Deep tunnelling of CD₃ in difluoro(ethyl)borane

The CD₃ group of difluoro(ethyl)borane (SMILES CCB(F)F), with the dihedral F–B–C–C near 5°, turns about its C–C bond. In cm⁻¹, on 2π-periodic functions,

H = −2.9 d²/dφ² + V, V = 842(1 − cos 3φ)/2 + 7(1 − cos 6φ)/2.

V was fitted to MP2/def2-TZVP energies along a relaxed scan, and F = 2.9 comes from the reduced moment of inertia; the rounded numbers define H.

The ground state, of energy E₀, has period 2π/3. The lowest level whose state gains a phase exp(2πi/3) over that angle lies higher by δ. Bound δ without subtracting two energies. All claims are about this model, not about experiment.

Bounds on E₀, δ and the integrals M and R are rounded outwards (lower ones down, upper ones up), but the tabulated q± and ψ± to the nearest. Ratios, percentages and bounds on δ come from the printed numbers.

Put θ = 3φ, let ψ be the ground state, and write M = ∫ψ² dθ and R = ∫ψ⁻² dθ over one period. Write the other state as fψ, with f(θ + 2π) = exp(2πi/3)f(θ). Then δ = min 26.1∫ψ²|f′|²/∫ψ²|f|². Over any period f changes by √3|f|, so by Cauchy–Schwarz 3|f|² ≤ R∫ψ²|f′|², and δ ≥ 78.3/(MR). Since 4·7 < 842, V rises all the way from θ = 0 to π, and ψ falls. Now try f = 1 + (exp(2πi/3) − 1)t, with t(θ) = R⁻¹∫₀^θ ψ⁻². It has |f|² = 1 − 3t(1 − t), and ψ²t ≤ θ/R up to π, so ∫ψ²|f|² ≥ M − 3π²/R and δ ≤ 78.3/(MR − 3π²).

A rough E₀ is enough. With c = cos θ, exp(2.76c) has local energy 229.1806 − 348.964c + 191.8194c² ≥ 70.4, which is Barta's lower bound. The state cos^10(θ/2) has ⟨c⟩ = 10/11 and energy 26.1·10²/76 + 842/22 + 7·21/(11·12) ≈ 34.34 + 38.27 + 1.11. So 70.4 ≤ E₀ ≤ 73.8.

Start at the barrier top with ψ = 1, ψ′ = 0, and follow ψ″ = qψ, q = (V − E₀)/26.1, into the well. By Sturm's comparison a larger q makes ψ larger. On 4 steps of 45°, use q₊ = (max V − 70.4)/26.1 or q₋ = (min V − 73.8)/26.1, with values of ψ± at each step's end:

θ | V | q₋ | q₊ | ψ₋ | ψ₊
180° to 135° | 842.0 to 722.2 | 24.84 | 29.56 | 25.1 | 35.8
135° to 90° | 722.2 to 428.0 | 13.57 | 24.97 | 532 | 1890
90° to 45° | 428.0 to 126.8 | 2.031 | 13.70 | 2790 | 40700
45° to 0° | 126.8 to 0.0 | −2.828 | 2.161 | held | 217000

The first entries are cosh(4.984π/4) and cosh(5.437π/4). ψ₋ is held constant from the step on which it would turn down, since the true ψ keeps rising. Integrating exactly, M ≤ 2∫ψ₊² ≤ 2.57×10¹⁰ and R ≤ 2∫ψ₋⁻² ≤ 0.402, which already proves δ ≥ 7.57×10⁻⁹ cm⁻¹. The table refines the steps, and its starred rows use 73.523 ≤ E₀ ≤ 73.524, from 13 plane waves and a Schur complement.

steps | M | R | δ | upper/lower | time
4 | [1.64×10⁷, 2.57×10¹⁰] | [0.367, 0.402] | [7.57×10⁻⁹, 1.31×10⁻⁵] | 1700 | <1 ms
20 | [5.06×10⁸, 2.31×10⁹] | [0.3682, 0.3709] | [9.13×10⁻⁸, 4.21×10⁻⁷] | 4.6 | 2 ms
100 | [9.02×10⁸, 1.33×10⁹] | [0.3685, 0.3697] | [1.59×10⁻⁷, 2.36×10⁻⁷] | 1.48 | 7 ms
500 | [1.01×10⁹, 1.19×10⁹] | [0.36864, 0.36953] | [1.78×10⁻⁷, 2.11×10⁻⁷] | 1.19 | 40 ms
2500 | [1.03×10⁹, 1.17×10⁹] | [0.36866, 0.36950] | [1.81×10⁻⁷, 2.07×10⁻⁷] | 1.14 | 200 ms
2500* | [1.043×10⁹, 1.056×10⁹] | [0.369419, 0.369432] | [2.007×10⁻⁷, 2.033×10⁻⁷] | 1.013 | 200 ms
20000* | [1.0485×10⁹, 1.0502×10⁹] | [0.3694245, 0.3694263] | [2.0181×10⁻⁷, 2.0215×10⁻⁷] | 1.0017 | 1.4 s

At 2500 steps the rough E₀ accounts for 90% of ln(upper/lower). In the end E₀ is known to 0.001 cm⁻¹ and δ to 3.4×10⁻¹⁰, or 0.17% of itself; subtraction would need both levels to 12 digits (uncertified, it gives 2.0198×10⁻⁷). Half a tunnelling period of the CD₃ group in difluoro(ethyl)borane is about 8.3×10⁻⁵ s. Mathieu's deep-well formula 156.6·√(2/π)·s^(3/4)·exp(−4√s), with s = 842/26.1 ≈ 32.2605 and the term 7(1 − cos 6φ)/2 ignored, gives 2.30×10⁻⁷, or 1.14 times the lower bound.

Gaps and ratios use the printed bounds unless stated. Intermediate decimals and uncertified values are each rounded from full precision. The final bounds are the row with 20000 steps, and the worked staircase is the first row.